Weighted cluster bounds for the Hubbard model of poly(1,3-cyclobutadienylene 1,4-fulvenylene)

An infinite chain of C10H6 units is modelled by one π orbital on each of the sites A, B, C, D, E, F, G, L, M, O (carbon). Each cell's bonds, with the far end's cell offset in brackets, are of six types:
  α: E–F, G–L, with t = 2.6
  β: M–O, with t = 2.6
  γ: A–B, A–D, B–C, C–D, with t = 2.4
  δ: C–E, L–A(1), with t = 2.2
  ζ: E–M, L–M, with t = 2.2
  θ: F–G, with t = 2.2
Coordination numbers are 3 for A, C, E, L and M, 2 for B, D, F and G, and 1 for O.

  H = −Σ_bonds t T_ij + Σ_sites (U/2) q_i²,

with T_ij = Σ_σ (c†_iσ c_jσ + h.c.) and q_i = n_i − 1. Here U = 6. Energies are in eV. There is n = 1 electron per site, and e is the ground-state energy per site. How well do clusters of 2 to 7 sites, and stars, bound e from below?

Bounds are rounded outwards (lower ones down, upper ones up), and levels are rounded down unless marked “about”. Unless stated otherwise, gaps and percentages come from the printed numbers.

Single bonds. Sharing each site's terms equally among its bonds writes H as a sum of two-site operators h.
  α, 2 per cell (1 = E, 2 = F): h = −2.6 T_12 + q_1² + 1.5 q_2². Its lowest level, with two electrons, is −4.0982.
  β, 1 per cell (1 = M, 2 = O): h = −2.6 T_12 + q_1² + 3 q_2². Its lowest level, with two electrons, is 2 − 0.4√194 ≥ −3.5714.
  γ, 4 per cell (1 = A, 2 = B): h = −2.4 T_12 + q_1² + 1.5 q_2². Its lowest level, with two electrons, is −3.7101.
  δ, 2 per cell (1 = C, 2 = E): h = −2.2 T_12 + (q_1² + q_2²). Its lowest level, with two electrons, is 1 − 0.2√509 ≥ −3.5123.
  ζ, 2 per cell (1 = E, 2 = M): the same h as δ.
  θ, 1 per cell (1 = F, 2 = G): h = −2.2 T_12 + 1.5(q_1² + q_2²). Its lowest level, with two electrons, is 1.5 − 0.1√2161 ≥ −3.1487.
The minima add, so e ≥ [2 × (−4.0982) − 3.5714 + 4 × (−3.7101) + 2 × (−3.5123) + 2 × (−3.5123) − 3.1487]/10 ≥ −4.3807.

Stars. Give each site its own terms and half of each of its bonds. Its neighbours then enter through a single orbital 2, with hopping ½√(Σt²).
  A and C: Σt² = 2 × 2.4² + 2.2², so h = −√4.09 T_12 + 3 q_1², with lowest level 1.5 − 0.1√1861 ≥ −2.8140 at N = 2.
  B and D: Σt² = 2 × 2.4², so h = −√2.88 T_12 + 3 q_1², with lowest level 1.5 − 0.9√17 ≥ −2.2108 at N = 2.
  E and L: Σt² = 2.6² + 2 × 2.2², so h = −√4.11 T_12 + 3 q_1², with lowest level 1.5 − 0.1√1869 ≥ −2.8232 at N = 2.
  F and G: Σt² = 2.6² + 2.2², so h = −√2.9 T_12 + 3 q_1², with lowest level 1.5 − 0.1√1385 ≥ −2.2216 at N = 2.
  M: Σt² = 2.6² + 2 × 2.2², so h = −√4.11 T_12 + 3 q_1², with lowest level 1.5 − 0.1√1869 ≥ −2.8232 at N = 2.
  O: Σt² = 2.6², so h = −1.3 T_12 + 3 q_1², with lowest level 1.5 − 0.1√901 ≥ −1.5017 at N = 2.
So e ≥ [2 × (−2.8140) + 2 × (−2.2108) + 2 × (−2.8232) + 2 × (−2.2216) − 2.8232 − 1.5017]/10 ≥ −2.4465.

Upper bounds come from trial states. Uncorrelated sites, filled at random so as to minimize just the on-site terms, have energy 0. A Hartree–Fock state (local spins up to 0.35, a net spin of 0.03 per site) gives e ≤ −1.6985. Matrix-product states of bond dimension 16, 40 and 100 give e ≤ −1.8710, −1.9043 and −1.9093. A gap is the distance from a lower bound to −1.9093, relative to the energy 1.9093 gained over the uncorrelated sites.

Anderson's clusters. Averaging a ground state over the lattice's symmetries keeps its energy and gives equivalent terms equal means. The equivalent sites are A ~ C, B ~ D, E ~ L and F ~ G. So if a cluster operator h has the same total coefficient, for each type of term, as one cell of H − μ Σ q_i, then 10e = ⟨h⟩, which is at least the lowest level λ of h over all sectors of particle number and Sᶻ. Each bound has its own best μ, and a cluster's means refer to a mixture of the lowest states of h with the right density. Several clusters (I, II, …) may share h, and then their λ add. In equal sharing, each of them counts once for every symmetric copy that it has per cell. The table gives the lower bound on e when each total is shared equally, and when the shares are optimized. Sites are named by position, so B1 is site B of cell 1.
row | sites | shape | bonds | largest sector | equal weights | optimized | gap | seconds
(a) | E0 F0 M0; B0 C0 E0; E0 M0 O0; E0 F0 G0 | path; path; path; path | 1α 1ζ; 1γ 1δ; 1β 1ζ; 1α 1θ | 9 | −3.0619 | −2.9335 | 54% | 0.4
(b) | E0 F0 G0; E0 M0 O0; B0 C0 E0 | path; path; path | 1α 1θ; 1β 1ζ; 1γ 1δ | 9 | −3.2344 | −3.0770 | 61% | 0.3
(c) | C0 E0 F0 M0; A0 B0 C0 D0; E0 L0 M0 O0; E0 F0 G0 L0 | star; 4-ring; star; path | 1α 1δ 1ζ; 4γ; 1β 2ζ; 2α 1θ | 36 | −2.4326 | −2.2439 | 18% | 0.7
(d) | C0 E0 F0 M0 O0; B0 C0 E0 F0 G0; A0 B0 C0 D0 E0 | tree; path; 4-ring, one dangling site | 1α 1β 1δ 1ζ; 1α 1γ 1δ 1θ; 4γ 1δ | 100 | −2.5311 | −2.2309 | 17% | 2
(e) | C0 E0 F0 G0 M0; B0 C0 E0 M0 O0; A0 B0 C0 D0 E0 | tree; path; 4-ring, one dangling site | 1α 1δ 1ζ 1θ; 1β 1γ 1δ 1ζ; 4γ 1δ | 100 | −2.5643 | −2.2214 | 16% | 2
(f) | B0 C0 E0 F0 M0 O0; E0 F0 G0 L0 M0 O0; A0 B0 C0 D0 E0 F0 | tree; 5-ring, one dangling site; 4-ring, two dangling sites | 1α 1β 1γ 1δ 1ζ; 2α 1β 2ζ 1θ; 1α 4γ 1δ | 400 | −2.4398 | −2.0907 | 9.5% | 4
(g) | C0 E0 F0 G0 M0 O0; L0 A1 B1 C1 D1 E1; E0 F0 G0 L0 M0 O0 | tree; 4-ring, two dangling sites; 5-ring, one dangling site | 1α 1β 1δ 1ζ 1θ; 4γ 2δ; 2α 1β 2ζ 1θ | 400 | −2.2461 | −2.0830 | 9.1% | 2
(h) | B0 C0 E0 F0 G0 M0 O0; A0 B0 C0 D0 E0 L0 M0 | tree; 4-ring, three dangling sites | 1α 1β 1γ 1δ 1ζ 1θ; 4γ 1δ 2ζ | 1225 | −2.4898 | −2.1552 | 13% | 5
With equal weights (d), (e), (f) and (h) each lose to some smaller cluster. Optimized, (c) with 4 sites beats every equal-weight row.

Number the sites as listed, from 1. Row (b) has bonds α 12, θ 23 in I, β 23, ζ 12 in II and γ 12, δ 23 in III. In its certificate, at μ = 0, h is the sum over rows of the coefficient times the average of the operators.
operators | equal share | mean at equal shares (uncertified) | optimized coefficient, rounded
q_i² on E and L, total 6:
  I: q_1² | 1/4 | 0.40 | 2.98
  II: q_1² | 1/4 | 0.37 | 3.25
  III: q_3² | 1/2 | 0.10 | −0.23
q_i² on F and G, total 6:
  I: q_2² | 1/2 | 0.40 | 6.07
  I: q_3² | 1/2 | 0.07 | −0.07
The terms that leave no choice add −5.2 T_12 − 2.2 T_23 on I; −2.6 T_23 − 4.4 T_12 + 3 q_2² + 3 q_3² on II; −9.6 T_12 − 4.4 T_23 + 6 q_2² + 6 q_1² on III.
With 0, 1, 2, … electrons the lowest levels are about 8.98, −1.28, −7.605, −7.606, −7.605, −1.28, 8.98 on I; 9.25, 1.04, −5.23, −7.153, −5.23, 1.04, 9.25 on II; 11.77, −4.44, −16.013, −16.010, −16.013, −4.44, 11.77 on III. The proved minima give e ≥ [−7.6063 − 7.1527 − 16.0134]/10 ≥ −3.0773. A separate certificate, not shown, has less rounded coefficients, and its own minima over all particle numbers give −3.0770. Equal weights let ⟨q_2²⟩ in I exceed ⟨q_3²⟩ in I by 0.33, and the optimum brings both to about 0.33.

Reweighting (b) gains 0.1574, or 12% of its gap at equal weights. By the unrounded bounds of separate runs, reweighting only q_i² gives over 99% of that gain and only q_i gives under 1%.

The gap 1.1677 of (b) splits among the terms of H by the difference of their uncertified means:
term | coefficient per site | mean in the bound | in the best trial state | part of the gap
T_ij on α bonds | −0.52 | 1.727 | 1.316 | 0.214
T_ij on β bonds | −0.26 | 0.783 | 1.572 | −0.205
T_ij on γ bonds | −0.96 | 1.742 | 0.877 | 0.830
T_ij on ζ bonds | −0.44 | 1.724 | 0.615 | 0.488
T_ij on θ bonds | −0.22 | 0.704 | 0.903 | −0.044
q_i² on A and C | 0.6 | 0.384 | 0.301 | −0.050
q_i² on B and D | 0.6 | 0.356 | 0.218 | −0.083
q_i² on O | 0.3 | 0.112 | 0.271 | 0.048
Four smaller terms, not listed, make up −0.030.

Result: −2.0830 ≤ e ≤ −1.9093 eV, a gap of 9.1%. The lower bound comes from row (g), by a separate certificate that is not shown. The best mean-field energy found, −1.6985, is too high by 0.2108 to 0.3845.